Ground-state bootstrap of a loop of three Josephson junctions

Superconducting islands 1 and 2 and the ground, 0, are joined by the junctions 1–0, 1–2 (flux phase π) and 2–0. A junction of the default area, 1, has capacitance C and Josephson energy 4, in units of e²/2C. A further capacitance 2C joins each of 1–0 and 2–0. H = 4nᵀc⁻¹n + V, where c is the capacitance matrix in units of C, nⱼ = −i ∂/∂φⱼ counts Cooper pairs, with no cut-off, and
  V = −4 cos φ₁ − 4 cos φ₂ + 4 cos(φ₁ − φ₂).
Bound the ground energy E₀ on both sides.

Bounds, including derived ones, are rounded outwards (lower ones down, upper ones up). Gaps and growth factors come from the printed numbers.

Here c = [4, −1; −1, 4], so the charging energy is (16n₁² + 8n₁n₂ + 16n₂²)/15. The ground state is invariant under (φ₁, φ₂) → (−φ₁, −φ₂) and (φ₁, φ₂) → (φ₂, φ₁). For an angle θ, write i[H, θ] = 2κm with [θ, m] = i, and V′ = i[m, V]. The stationarity of m sin tθ is the recursion 2κt⟨m cos tθ m⟩ = ⟨V′ sin tθ⟩ − ½κt³⟨cos tθ⟩. For instance, at t = 1:
  θ = φ₁: κ = 16/15, m = n₁ + 0.25n₂, V′ = 4 sin φ₁ + sin φ₂ − 3 sin(φ₁ − φ₂)
    ⟨m cos θ m⟩ = (60 − 16⟨cos φ₁⟩ − 45⟨cos φ₂⟩ − 60⟨cos 2φ₁⟩ − 15⟨cos(φ₁ + φ₂)⟩ + 15⟨cos(φ₁ − φ₂)⟩ + 45⟨cos(2φ₁ − φ₂)⟩)/64
  θ = φ₁ − φ₂: κ = 1.6, m = 0.5n₁ − 0.5n₂, V′ = 2 sin φ₁ − 2 sin φ₂ − 4 sin(φ₁ − φ₂)
    ⟨m cos θ m⟩ = (−10 + 5⟨cos φ₁⟩ + 5⟨cos φ₂⟩ − 4⟨cos(φ₁ − φ₂)⟩ − 5⟨cos(2φ₁ − φ₂)⟩ − 5⟨cos(φ₁ − 2φ₂)⟩ + 10⟨cos(2φ₁ − 2φ₂)⟩)/16

For a real periodic F, H is the local energy ε = (H exp F)/exp F plus a positive form in the operators ∂ⱼ − ∂ⱼF. Take
  F = cos φ₁ + cos φ₂ − 0.9 cos(φ₁ − φ₂)
  ∂₁F = −sin φ₁ + 0.9 sin(φ₁ − φ₂)
  ∂₂F = −sin φ₂ − 0.9 sin(φ₁ − φ₂)
  ε = (−643 − 830 cos φ₁ − 830 cos φ₂ + 200 cos 2φ₁ + 100 cos(φ₁ + φ₂) + 860 cos(φ₁ − φ₂) + 200 cos 2φ₂ − 270 cos(2φ₁ − φ₂) − 270 cos(φ₁ − 2φ₂) + 243 cos(2φ₁ − 2φ₂))/375
A sum of squares proves ε ≥ −4.25, so E₀ ≥ −4.25. With more harmonics,
  F = 1.11 cos φ₁ + 1.11 cos φ₂ − 1.15 cos(φ₁ − φ₂) + 0.03 cos(2φ₁ − φ₂) + 0.03 cos(φ₁ − 2φ₂) − 0.04 cos(2φ₁ − 2φ₂)
  ε = −2.3812 − 1.70624 cos φ₁ − 1.70624 cos φ₂ + 0.63936 cos 2φ₁ + 0.32592 cos(φ₁ + φ₂) + 1.55992 cos(φ₁ − φ₂) + 0.63936 cos 2φ₂ − 0.82216 cos(2φ₁ − φ₂) − 0.82216 cos(φ₁ − 2φ₂) + 0.06216 cos(3φ₁ − φ₂) + 0.83752 cos(2φ₁ − 2φ₂) + 0.06216 cos(φ₁ − 3φ₂) − 0.15384 cos(3φ₁ − 2φ₂) − 0.15384 cos(2φ₁ − 3φ₂) + 0.00192 cos(4φ₁ − 2φ₂) + 0.14984 cos(3φ₁ − 3φ₂) + 0.00192 cos(2φ₁ − 4φ₂) − 0.00576 cos(4φ₁ − 3φ₂) − 0.00576 cos(3φ₁ − 4φ₂) + 0.00512 cos(4φ₁ − 4φ₂)
Now ε ≥ −4.09, so E₀ ≥ −4.09.

At level L, an operator O combines products of up to L of V's exponentials, and of up to L − 1 with one nⱼ. Every state has ⟨O†O⟩ ≥ 0, and the ground state is stationary and has ⟨O†[H, O]⟩ ≥ 0 too. The least and greatest ⟨H⟩ that they allow bound E₀, by exactly checked semidefinite duals. The gap is from the lower bound to the best trial energy, relative to the zero-point energy, E₀ − min V ≈ 2.30.

L | operators | lower, from ⟨O†O⟩ alone | lower | upper | gap | seconds
1 | 9 | −4.33 | −4.12 | none | 0.18 | 0.1
2 | 33 | −3.754 | −3.7082 | −3.10 | 0.0037 | 0.2
3 | 75 | −3.7066 | −3.699751 | −3.39 | 1.1×10⁻⁵ | 1

Trial states give E₀ ≤ −3.37 (a product state) and E₀ ≤ −3.699725 (all |nⱼ| ≤ 15). The bootstrap's upper bound can't pass about −3.58, the ground energy with n shifted by (0.5, 0.5), whose commutators are the same. With constraints left out at level 2:

restriction | lower | distance from the best trial energy grows by
only multiples of one term's angle | −3.724 | ×2.9
⟨O†[H, O]⟩ ≥ 0 only at level 1, stationarity kept | −3.751 | ×6.1
no product of two exponentials | −3.781 | ×9.6
no new operator uses φ₁ or φ₂ | −3.91 | ×25
no new operator uses φ₁ − φ₂ | −3.760 | ×7.1

The constraints bound other means too. The last two columns are uncertified.

mean of | certified at level 2, with ⟨H⟩ ≤ the trial energy | an optimum of ⟨O†O⟩ ≥ 0 at level 1 | product state
cos φ₁ | [0.428, 0.476] | 0.46 | 0.50
cos(φ₁ − φ₂) | [−0.289, −0.190] | −0.35 | −0.13
n₁² | [0.406, 0.471] | 0.37 | 0.54
n₁n₂ | [−0.144, −0.061] | −0.15 | 0 within 10⁻⁴

O = −sin φ₁ + sin φ₂ − 0.6 sin(φ₁ − φ₂) has zero mean, ⟨O[H, O]⟩ ≤ 1.367 and ⟨O²⟩ ≥ 2.842, so E₁ − E₀ ≤ 0.481 (diagonalization gives 0.371). With a flux phase of 0 on junction 1–2 instead, level 2 and a trial state put E₀ in [−8.3381, −8.3364], lower by at least 4.63. With a flux phase of π/2 on junction 1–2 instead, level 2 and a trial state put E₀ in [−7.0033, −7.0017], lower by at least 3.30. The harmonic approximation min V + ½Σω, with min V ≈ −6 and ω ≈ 2.31, 3.10, gives −3.295, which is provably too high.